Frustrating spins 1 and 5/2 on a vertex-sharing pair of tetrahedra

Sites 1, 3, 4, 5, 6 have spin s = 1; sites 2, 7 have spin s = 5/2. H = Σ J Sᵢ·Sⱼ over 12 bonds:
J = 4 on 2–4, 4–7
J = 1 on 1–4, 3–4, 4–5, 4–6
J = x on 1–2, 1–3, 2–3, 5–6, 5–7, 6–7
As x rises from 0, bound the first point x* at which the ground state's total spin changes.

Bounds are rounded outwards (lower ones down, upper ones up), and the intercepts and slopes of the states' lines are rounded up. Percentages come from the printed bounds.

Write H = A + xB. For x ≤ 0, Lieb–Mattis applies to the sublattices {1,2,3,5,6,7} and {4}, of spins 4×1 + 2×5/2 = 9 and 1, so S = 8. Let E be the lowest energy with S = 8, and F that of the other 10 sectors. Certified diagonalization (<0.1 s) gives, at x = 0:
S | multiplets | energy ≥ | slope ⟨B⟩ ≤
4 | 190 | −24.001 | −3.999
5 | 147 | −24.857 | −0.551
6 | 96 | −25.727 | 2.907
7 | 51 | −26.608 | 7.372
8 | 21 | −27.499 | 11.844
9 | 6 | −3.548 | 11.849
10 | 1 | 23.999 | 12.001
The 4 sectors left out have energy ≥ −23.001.

Split B into solvable pieces, with S(…) summing spins:
  0.5 S(1,2,3)² ≥ 0.5×(1/2)×(3/2) = 0.375; likewise S(5,6,7)²
Subtract the squares' s(s+1) terms, 2×2 + 1×8.75 = 12.75. So B ≥ 2×0.375 − 12.75 = −12. By Weyl, F ≥ −26.608 − 12x while E's state at x = 0 gives E ≤ −27.498 + 11.844x, so x* ≥ 0.89/23.844 ≥ 0.0373.

E and F are concave, so they lie above their chords and below their states' lines ⟨A⟩ + x⟨B⟩. The spin holds while one of E's lines is under F's chords, and has changed once one of F's lines is under E's chords. A coarse scan first finds the spin changed at x = 0.5, so start there.
x = 0.5: E ≥ −21.585 with line −27.489 + 11.809x, and F ≥ −26.163 (S = 2) with line −21.894 − 8.536x.
  −27.498 + 11.844x minus F's chord is −0.89 at 0 and 4.587 at 0.5, so x* ≥ 0.5×0.89/5.477 ≥ 0.081.
  S = 7's line from x = 0, −26.607 + 7.372x, minus E's chord is 0.892 at 0 and −1.336 at 0.5, so x* ≤ 0.5×0.892/2.228 ≤ 0.21.
x = 0.15: E ≥ −25.723 with line −27.497 + 11.834x, and F ≥ −25.503 (S = 7) with line −26.606 + 7.365x.
  [0, 0.15] is safe: at worst, at 0.15, −25.721 < −25.503.
  −27.497 + 11.834x minus F's chord is −0.2189 at 0.15 and 4.583 at 0.5, so x* ≥ 0.15 + 0.35×0.2189/4.8019 ≥ 0.165.
  −26.606 + 7.365x minus E's chord is 0.22175 at 0.15 and −1.3385 at 0.5, so x* ≤ 0.15 + 0.35×0.22175/1.56025 ≤ 0.200.
x = 0.22: E ≥ −24.895 with line −27.496 + 11.83x, and F ≥ −25.088 (S = 6) with line −25.725 + 2.9x.
  −27.497 + 11.834x minus F's chord is −0.2189 at 0.15 and 0.19448 at 0.22, so x* ≥ 0.15 + 0.07×0.2189/0.41338 ≥ 0.187.
  −25.725 + 2.9x minus E's chord is 0.433 at 0.15 and −0.192 at 0.22, so x* ≤ 0.15 + 0.07×0.433/0.625 ≤ 0.199.
x = 0.19: E ≥ −25.2493 with line −27.4972 + 11.8314x, and F ≥ −25.2076 (S = 7) with line −26.6064 + 7.3626x.
  [0.15, 0.19] is safe: at worst, at 0.19, −25.249 < −25.208.
  −27.4972 + 11.8314x minus F's chord is −0.041634 at 0.19 and 0.193708 at 0.22, so x* ≥ 0.19 + 0.03×0.041634/0.235342 ≥ 0.1953.
  −25.725 + 2.9x minus E's chord is 0.0753 at 0.19 and −0.192 at 0.22, so x* ≤ 0.19 + 0.03×0.0753/0.2673 ≤ 0.1985.
x = 0.2: E ≥ −25.131 with line −27.4971 + 11.8308x, and F ≥ −25.1457 (S = 6) with line −25.7256 + 2.9004x.
  −27.4971 + 11.8308x minus F's chord is −0.041648 at 0.19 and 0.01476 at 0.2, so x* ≥ 0.19 + 0.01×0.041648/0.056408 ≥ 0.1973.
  −25.7256 + 2.9004x minus E's chord is 0.074776 at 0.19 and −0.01452 at 0.2, so x* ≤ 0.19 + 0.01×0.074776/0.089296 ≤ 0.1984.
x = 0.198: E ≥ −25.1547 with line −27.4971 + 11.8309x, and F ≥ −25.1515 (S = 6) with line −25.7256 + 2.9004x.
  [0.19, 0.198] is safe: at worst, at 0.198, −25.154 < −25.152.
  −27.4971 + 11.8308x minus F's chord is −0.0031016 at 0.198 and 0.01476 at 0.2, so x* ≥ 0.198 + 0.002×0.0031016/0.0178616 ≥ 0.1983.

So 0.1983 ≤ x* ≤ 0.1984. The width is 0.050% of the lower end, and Weyl's bound reached 19% of that end. To first order in x, S = 6 would cross at (−25.727 + 27.499)/(11.844 − 2.907) ≈ 0.198. Classical spins start to cant near 0.222. Further diagonalization finds a ground state with S = 6 at x = 0.199; S = 2 at x = 0.5; S = 0 at x = 1, 1.5, 2, 3, 5 and 10.